Lower bounds from smaller clusters, for charges (+3, −4, +3, −2) of masses (2, 2, 1, 1)

Four point charges move in continuous three-dimensional space, with H = Σ pᵢ²/2mᵢ + Σᵢ<ⱼ qᵢqⱼ/rᵢⱼ and ħ = 1. Particles 1 to 4 have charges +3, −4, +3, −2 and masses 2, 2, 1, 1. E is the bottom of the spectrum, at zero total momentum. Labels such as 12 name groups of particles. Bound E by splitting H.

Bounds are rounded outwards (lower ones down, upper ones up). Gaps, and percentages of them, come from the printed numbers.

If H is split into pieces, E is at least the sum of their ground energies. An attraction −g/r with kinetic energy νk²/2, where the momentum k is conjugate to the separation, has the ground energy −g²/(2ν). An isolated pair has ν = 1/mᵢ + 1/mⱼ:
attracting pairs | g | ν | energy alone
12 | 12 | 1 | −72
14 | 6 | 1.5 | −12
23 | 12 | 1.5 | −48
34 | 6 | 2 | −9

Drop the repulsions (13, 24) and divide each particle's kinetic energy equally among its attractions. Rounded down, the pairs get ν₁₂ = 0.5; ν₁₄ = ν₂₃ = 0.75; ν₃₄ = 1, so E ≥ −½[144/0.5 + 36/0.75 + 144/0.75 + 36/1] = −282.00. Better, particle 1 gives all to 12; 2 gives all to 12; 3 gives all to 23; 4 gives 0.5 to 14 and 0.5 to 34. Then ν₁₂ = ν₂₃ = 1; ν₁₄ = ν₃₄ = 0.5, and E ≥ −½[2 × 144/1 + 2 × 36/0.5] = −216.00.

At zero total momentum p₁ can be eliminated, and any combination Σcₙpₙ with cⱼ − cᵢ = 1 (and c₁ = 0) is conjugate to the separation of i and j. A semidefinite program picks
k₁₂ = p₂ + 0.675p₃ + 0.476p₄, ν₁₂ = 0.941
k₁₄ = 0.142p₂ + 0.248p₃ + p₄, ν₁₄ = 0.86
k₂₃ = −0.171p₂ + 0.829p₃ + 0.185p₄, ν₂₃ = 1.298
k₃₄ = −0.051p₂ − 0.362p₃ + 0.638p₄, ν₃₄ = 0.934
To three decimals, Σνk² is 0.999p₂² + 1.496p₃² + 1.498p₄² + 0.997p₂·p₃ + 0.997p₂·p₄ + 0.998p₃·p₄, and twice the kinetic energy is p₂² + 1.5p₃² + 1.5p₄² + p₂·p₃ + p₂·p₄ + p₃·p₄. Unrounded, the latter minus the former is positive semidefinite. So E ≥ −½[144/0.941 + 36/0.86 + 144/1.298 + 36/0.934] ≥ −172.19.

A triple can also keep part of a repulsion. Each takes a positive part of the kinetic form, which fixes its three ν (rounded here, with their shares of the isolated values; the rest of each is spent in triples that lack that pair). Its energy is at least inf (hφ)/φ for its Hamiltonian h and any φ > 0 (Barta). Here log φ is a polynomial of 255 terms in compactified distances, and Bernstein expansions verify the infimum. With optimized shares:
124: potential −3.72/r₁₂ − 6/r₁₄ + 5.44/r₂₄, with ν₁₂ = 0.3208 (32%), ν₁₄ = 0.8108 (54%), ν₂₄ = 0.3367 (22%). Its pair 14 alone would have −22.20, and the triple is above −22.606.
123: potential −8.28/r₁₂ − 9.96/r₂₃ + 9/r₁₃, with ν₁₂ = 0.6786 (68%), ν₂₃ = 1.0489 (70%), ν₁₃ = 0.7116 (47%). Its pair 12 alone would have −50.51, and the triple is above −53.219.
234: potential −2.04/r₂₃ − 6/r₃₄ + 2.56/r₂₄, with ν₂₃ = 0.4359 (29%), ν₃₄ = 1.6250 (81%), ν₂₄ = 0.5263 (35%). Its pair 34 alone would have −11.08, and the triple is above −11.137.
No attraction goes to 134. So E ≥ −22.606 − 53.219 − 11.137 ≥ −86.97.

From above, 200 correlated Gaussians give E ≤ −83.83, in ball arithmetic. Relative to that energy:
pieces | E ≥ | gap | seconds
pairs, equal shares | −282.00 | 236% | –
pairs, tuned shares | −216.00 | 158% | –
pairs, mixed momenta | −172.19 | 105% | 0.03
triples | −86.97 | 3.7% | 77
Thus −86.97 ≤ E ≤ −83.83, from the row for triples. Triples close 96% of the gap that pairs leave.

The rest is uncertified. The triples' own trial energies add up to −86.40, so up to about 18% of their gap comes from bounding them, and the rest from the splitting. With the repulsions dropped, the best triples would give about −169. In the Gaussian state the repulsion is 28.4 (13) and 16.6 (24), or 51% of the pairs' gap of 88.36. Each triple's mean in that state exceeds its bound. The last column is the loss, relative to |E|, of the best splitting without that triple and its copies.
triple | mean | excess, over all copies | loss without it
124 | −21.400 | 1.206 | 14%
123 | −52.097 | 1.122 | 49%
234 | −10.340 | 0.797 | 6.1%

The relaxations' optimal ⟨1/r⟩, beside the Gaussian state's:
pairs | coupling | pairs' optimum | triples' optimum | Gaussians
12 | −12 | 12.8 | 11 | 11.4
13 | +9 | dropped | 3.1 | 3.16
14 | −6 | 6.98 | 2.8 | 2.16
23 | −12 | 9.24 | 4.4 | 3.90
24 | +8 | dropped | 2.3 | 2.08
34 | −6 | 6.42 | 3.2 | 2.73